Entropy of a five-state model with exclusions up to second neighbours on the square lattice

Each site of the infinite square lattice is in one of the states a, b, c, d, e. Horizontal, vertical and diagonal neighbours may not form the pairs bd, be, cc, cd, ce, dd or ee, in either order. All allowed configurations have weight 1. Bound κ = lim Z^(1/N), where Z sums these weights on a rectangle of N sites with free boundaries. The entropy per site is ln κ.

Bounds are rounded outwards (lower ones down, upper ones up), and the gaps between them come from the printed numbers.

Let λₙ and μₙ be the growth factors of Z per row on an open strip and on a cylinder, with rows of n sites. Building Z column by column instead uses a matrix S that is symmetric, because the weights are mirror symmetric. Rayleigh's principle for S, with half of a strip as trial vector, gives κ^(n−m) ≥ λₙ/λₘ for odd m < n, and tr Sⁿ gives κⁿ ≤ μₙ for even n (Calkin–Wilf).

Each growth factor is the top eigenvalue of a transfer matrix T. Rows equivalent under spatial symmetry or exchanging d with e form one class, as do those joined by a slash, which continue alike. Entry (i, j) sums the weights of all rows of class j that can follow one of class i. Rows that are forbidden, or that nothing can follow, are left out.

Strip of 1, on a, b, c, d: T = [1 1 1 2; 1 1 1 0; 1 1 0 0; 1 0 0 1] has the characteristic factor x³ − 4x² + 2x + 2, so λ₁ ≈ 3.1701.
Strip of 2, on aa, ab/bb, ac/bc, ad, de: T = [1 3 4 4 2; 1 3 4 0 0; 1 3 0 0 0; 1 0 0 2 0; 1 0 0 0 0] maps (33, 27, 17, 7, 5) to (220, 182, 114, 47, 33), so 33/5 ≤ λ₂ ≤ 182/27. Numerically, λ₂ ≈ 6.7125. Closing it changes nothing, so μ₂ = λ₂.
Strip of 3, on aaa, aab, aac, aad, aba/abb/bab/bbb, abc/bac/bbc, aca/acb/bcb/cac/cbc, ada/dad, ade, bad, cad, dae, ded: T = [1 2 2 4 5 6 6 4 4 4 4 2 2; 1 2 2 2 5 6 6 0 0 2 2 0 0; 1 2 1 2 5 3 0 0 0 2 0 0 0; 1 1 1 3 0 0 0 2 1 1 1 1 0; 1 2 2 0 5 6 6 0 0 0 0 0 0; 1 2 1 0 5 3 0 0 0 0 0 0 0; 1 2 0 0 5 0 0 0 0 0 0 0 0; 1 0 0 2 0 0 0 2 0 0 0 0 0; 1 0 0 1 0 0 0 0 0 0 0 0 0; 1 1 1 1 0 0 0 0 0 1 1 0 0; 1 1 0 1 0 0 0 0 0 1 0 0 0; 1 0 0 2 0 0 0 0 0 0 0 1 0; 1 0 0 0 0 0 0 0 0 0 0 0 0] maps (287, 252, 168, 65, 233, 154, 116, 28, 21, 51, 39, 26, 17) to (4814, 4222, 2818, 1095, 3912, 2586, 1956, 473, 352, 862, 655, 443, 287), so 4222/252 ≤ λ₃ ≤ 443/26. Numerically, λ₃ ≈ 16.793.
Cylinder of 3, on aaa, aab/abb/bbb, aac/abc/bbc, aad, ade: T = [1 7 12 6 6; 1 7 12 0 0; 1 7 0 0 0; 1 0 0 3 0; 1 0 0 0 0] maps (279, 261, 144, 24, 19) to (4092, 3834, 2106, 351, 279), so 2106/144 ≤ μ₃ ≤ 3834/261. Numerically, μ₃ ≈ 14.667.
Cylinder of 4, on aaaa, aaab, aaac, aaad, aabb/abab/abbb/bbbb, aabc/abac/abbc/abcb/bbbc, aade, abad, acac/acbc/bcbc, acad, adad, adae, aded, dede: T = [1 4 4 8 11 28 8 8 8 8 4 4 8 2; 1 4 4 2 11 28 0 2 8 2 0 0 0 0; 1 4 1 2 11 7 0 2 0 0 0 0 0 0; 1 1 1 5 0 0 2 1 0 1 2 1 1 0; 1 4 4 0 11 28 0 0 8 0 0 0 0 0; 1 4 1 0 11 7 0 0 0 0 0 0 0 0; 1 0 0 2 0 0 1 0 0 0 0 0 0 0; 1 1 1 1 0 0 0 1 0 1 0 0 0 0; 1 4 0 0 11 0 0 0 0 0 0 0 0 0; 1 1 0 1 0 0 0 1 0 0 0 0 0 0; 1 0 0 4 0 0 0 0 0 0 2 0 0 0; 1 0 0 2 0 0 0 0 0 0 0 1 0 0; 1 0 0 1 0 0 0 0 0 0 0 0 0 0; 1 0 0 0 0 0 0 0 0 0 0 0 0 0], so μ₄ ≈ 37.262.

Each eigenvalue lies between a Rayleigh quotient and the largest ratio (Tv)ᵢ/vᵢ of a positive vector (Collatz–Wielandt), and what follows uses those enclosures unrounded, or the exact values. The table takes the best m, and gives the least gap so far in ln κ over the entropy, Δ ≈ 0.902 per site. The time at n = 5 includes finding μ₅.
n | m | κ ≥ | κ ≤ | gap/Δ | time
2 | 1 | 2.1174 | 2.5909 | 22% | <0.01 s
3 | 1 | 2.3015 | – | 13% | <0.01 s
4 | 3 | 2.4325 | 2.4707 | 1.7% | <0.01 s
5 | 3 | 2.4525 | – | 0.82% | 0.02 s
6 | 5 | 2.4605 | 2.4654 | 0.22% | 0.2 s
7 | 5 | 2.4634 | – | 0.090% | 0.2 s
8 | 7 | 2.46413 | 2.46489 | 0.034% | 9 s

Parity matters here: λ₃/λ₂ = 2.502 exceeds κ and μ₃^(1/3) = 2.448 is below κ. The trial vector may also weight the states a, b, c, d, e along each side of the strip: (2, 2, 1, 0, 0) lifts √(λ₃/λ₁) from 2.3015 to 2.4614, and (5, 5, 3, 0, 0) lifts λ₄/λ₃ from 2.43254 to 2.46466.

Altogether 2.46466 ≤ κ ≤ 2.46489, so 0.902053 ≤ ln κ ≤ 0.902148. With activities exp(∓0.05) for state a, μ₈ gives κ ≤ 2.41105 and κ ≤ 2.52150. By convexity, with κ ≥ 2.46466, its share ρ of the sites obeys 0.439 ≤ ρ ≤ 0.457.